The second electron miniband of an InAs/InP superlattice with four layers in 20.3 nm

At zero in-plane momentum, an electron's envelope u(z) has H = −(d/dz) p (d/dz) + V, with p = (38.1/m) meV nm² for a relative mass m. These model layers repeat without end:

layer | material | d (nm) | V (meV) | m
1 | InP | 0.8 | 600 | 0.08
2 | InAs | 8 | 0 | 0.023
3 | InP | 1.5 | 600 | 0.08
4 | InAs | 10 | 0 | 0.023

Enclose miniband 2 for all Bloch vectors, in meV.

All bounds are rounded outwards (lower ones down, upper ones up). Widths, gaps and percentages come from the printed bounds.

A free (Neumann) cut lets u jump, so it can only lower the levels. A hard (Dirichlet) one forces u = 0, and can only raise them. Neither leaves any dependence on the Bloch vector. Cutting all four interfaces leaves boxes with levels V + p(jπ/d)², from j = 0 if free and j = 1 if hard. Here p ≈ 476.25, 1657, 476.25, 1657 and pπ²/d² ≈ 7344, 255.5, 2089, 163.5. Rounded outwards, the free levels start 0, 0, 163 and the hard ones 164, 256, 654.

Cutting through the middles of layers 1 and 3 leaves two wells.

between layers | lowest free levels ≥ | lowest hard levels ≤
1 and 3 | 54.3, 323.8 | 129.3, 554.9
3 and 1 | 41.9, 231.5 | 92.5, 388.0

Sorted, these put miniband 2 in [54.3, 129.3] and miniband 3 above 231.5, which proves a gap between them.

Each level is certified by a count. A layer's solution with end values u and w gives ⟨H − E⟩ = a(u² + w²) − 2buw, where q = √(|E − V|/p), a = pq cot qd and b = pq/sin qd (hyperbolic if E < V). Adding these forms gives an exact Schur complement, a cyclic matrix in which neighbouring interfaces couple by −b (the last by +b if u is antiperiodic). So the levels below E number Σ ⌊qd/π⌋, over layers with E > V, plus that matrix's negative pivots (Wittrick–Williams).

By Floquet theory the bottom of miniband 2 is the second antiperiodic level. At E = 86.4, with p and q unrounded in the later columns:

layer | E − V | q | qd | a | b
1 | −513.6 | 1.0385 | 0.831 | 726.36 | 531.97
2 | 86.4 | 0.2284 | 1.827 | −99.12 | 391.09
3 | −513.6 | 1.0385 | 1.558 | 540.49 | 218.00
4 | 86.4 | 0.2284 | 2.284 | −327.16 | 500.15

From the interface before layer 1, the diagonal is 399.20, 627.24, 441.37, 213.33 and the corner entry 500.15. These rounded entries have pivots 399, −81.7, 2314, 2.2, of the same signs as the exact ones, so the count is 0 + 1 = 1 and the bottom is above 86.4.

The top of miniband 2 is the second periodic level. At E = 111.5:

layer | E − V | q | qd | a | b
1 | −488.5 | 1.0128 | 0.810 | 720.21 | 534.84
2 | 111.5 | 0.2594 | 2.076 | −237.43 | 491.00
3 | −488.5 | 1.0128 | 1.519 | 530.88 | 221.79
4 | 111.5 | 0.2594 | 2.594 | −705.43 | 826.03

From the interface before layer 1, the diagonal is 14.78, 482.78, 293.45, −174.55 and the corner entry −826.03. These rounded entries have pivots 14.8, −18871, 306, −2.8, of the same signs as the exact ones, so the count is 0 + 2 = 2 and the top is below 111.5.

Bisecting on the same count gives the levels for each choice of cut:

cut at | bottom ≥ | top ≤ | excess over the last row's width | time
every interface | 0 | 256 | 923% | –
every barrier | 54.3 | 129.3 | 200% | 0.1 s
middle of layer 1 only | 65.8 | 117.2 | 105% | 30 ms on average
middle of layer 2 only | 83 | 260 | 607% | –
middle of layer 3 only | 85.0 | 112.6 | 10% | –
middle of layer 4 only | 64 | 263 | 695% | –
no cut | 86.46 | 111.48 | – | 26 ms

The free cut in layer 1 loses about 21 at the bottom. Adding γu² just after it and subtracting γu² just before it changes nothing in the uncut crystal, but makes the bound 82.96 at γ = 420, 86.46 at γ = 850 and 83.57 at γ = 1700 meV nm. These γ are chosen from the uncut crystal's edge state, as about half, once and twice its p(du/dz)/u ≈ 845 there.

With no cut, the bottom is also at most 86.47 and the top at least 111.47, so the width lies in [25.00, 25.02]. Miniband 1 ends in [59.29, 59.30], so the gap below lies in [27.16, 27.18]. Miniband 3 starts in [262.21, 262.22], so the gap above lies in [150.73, 150.75].